A conformal image of the disc, of degree 6

The region is the image of |z| < 1 under f = z + z²/3 + 2z³/9 + z⁴/6 + 2z⁵/15 + z⁶/9. Bound the lowest eigenvalue λ of the continuum −∇² with a hard wall.

Bounds are rounded outwards (lower ones down, upper ones up). Gaps and percentages come from the printed bounds.

Here f′ = 1 + 2z/3 + 2z²/3 + 2z³/3 + 2z⁴/3 + 2z⁵/3. As (1 − z)f′ = 1 − z/3 − 2z⁶/3 has a positive real part, f is close-to-convex and so one-to-one (Kaplan). Pulled back to the disc, with z = r exp(iθ), the problem is −∇²ψ = λ|f′|²ψ. The area is π(1 + 2/9 + 4/27 + 1/9 + 4/45 + 2/27) ≤ 1.64445π, so with j = 2.4048255…, Faber–Krahn gives λ ≥ j²/1.64445 ≥ 3.516. The trial state 1 − r² gives λ ≤ 1/(1/6 + 1/54 + 1/135 + 1/270 + 2/945 + 1/756) ≤ 5.007. The torsion function solves −∇²w₁ = |f′|² term by term:

source | term of w₁ | ∫source×w₁/π
1 | (1 − r²)/4 | 83/504
4r²/9 | (1 − r⁴)/36 | 0.02550
4r⁴/9 | (1 − r⁶)/81 | 0.01312
4r⁶/9 | (1 − r⁸)/144 | 0.00804
4r⁸/9 | (1 − r¹⁰)/225 | 0.00544
4r¹⁰/9 | (1 − r¹²)/324 | 0.00393
4r/3 × cos θ | (r − r³)/6 × cos θ | 37/1134
8r³/9 × cos θ | (r − r⁵)/27 × cos θ | 58/5103
8r⁵/9 × cos θ | (r − r⁷)/54 × cos θ | 0.00703
8r⁷/9 × cos θ | (r − r⁹)/90 × cos θ | 0.00480
8r⁹/9 × cos θ | (r − r¹¹)/135 × cos θ | 0.00349
4r²/3 × cos 2θ | (r² − r⁴)/9 × cos 2θ | 13/1134
8r⁴/9 × cos 2θ | (r² − r⁶)/36 × cos 2θ | 0.00472
8r⁶/9 × cos 2θ | 2(r² − r⁸)/135 × cos 2θ | 0.00321
8r⁸/9 × cos 2θ | (r² − r¹⁰)/108 × cos 2θ | 0.00233
4r³/3 × cos 3θ | (r³ − r⁵)/12 × cos 3θ | 37/7560
8r⁵/9 × cos 3θ | (r³ − r⁷)/45 × cos 3θ | 0.00221
8r⁷/9 × cos 3θ | (r³ − r⁹)/81 × cos 3θ | 0.00160
4r⁴/3 × cos 4θ | (r⁴ − r⁶)/15 × cos 4θ | 0.00219
8r⁶/9 × cos 4θ | (r⁴ − r⁸)/54 × cos 4θ | 0.00105
4r⁵/3 × cos 5θ | (r⁵ − r⁷)/18 × cos 5θ | 1/1134

The last column adds up to m₁ ≤ 0.31458. The disc with the same torsional rigidity πm₁ has a lower level (Kohler-Jobin), so λ ≥ j²/√(8m₁) ≥ 3.6454. Iterate −∇²wₙ₊₁ = |f′|²wₙ exactly, with mₙ = ∫|f′|²wₙ/π and m₀ = area/π. Then wₙ has the energy m₂ₙ₋₁/m₂ₙ, an upper bound, and the variance m₂ₙ₋₂/m₂ₙ − (m₂ₙ₋₁/m₂ₙ)². From below, Payne–Rayner's (∫ψ)² ≥ (4π/λ)∫ψ² gives λ²ⁿ⁺¹ ≥ 4/m₂ₙ, and Temple can use λ₂ ≥ 7.03, twice Faber–Krahn's bound (Krahn–Szegő).

n | m₂ₙ₋₁ | m₂ₙ | variance | Payne–Rayner | Temple | upper | Temple's gap/upper | time so far
1 | 0.31457053 | 0.081255777 | 5.25 | 3.6649 | 2.209 | 3.872 | 43% | 4 ms
2 | 0.021702545 | 0.0058297812 | 0.080 | 3.6921 | 3.698 | 3.723 | 0.67% | 20 ms
3 | 0.0015677633 | 0.00042170684 | 0.00324 | 3.6995 | 3.71668 | 3.717662 | 0.026% | 80 ms

The best mixtures of the first two, three and four iterates put λ in [3.706, 3.719], [3.717354, 3.717422] and [3.717407, 3.717409]. Against the last upper bound, Faber–Krahn is 5.4% too low, and Kohler-Jobin 1.9%.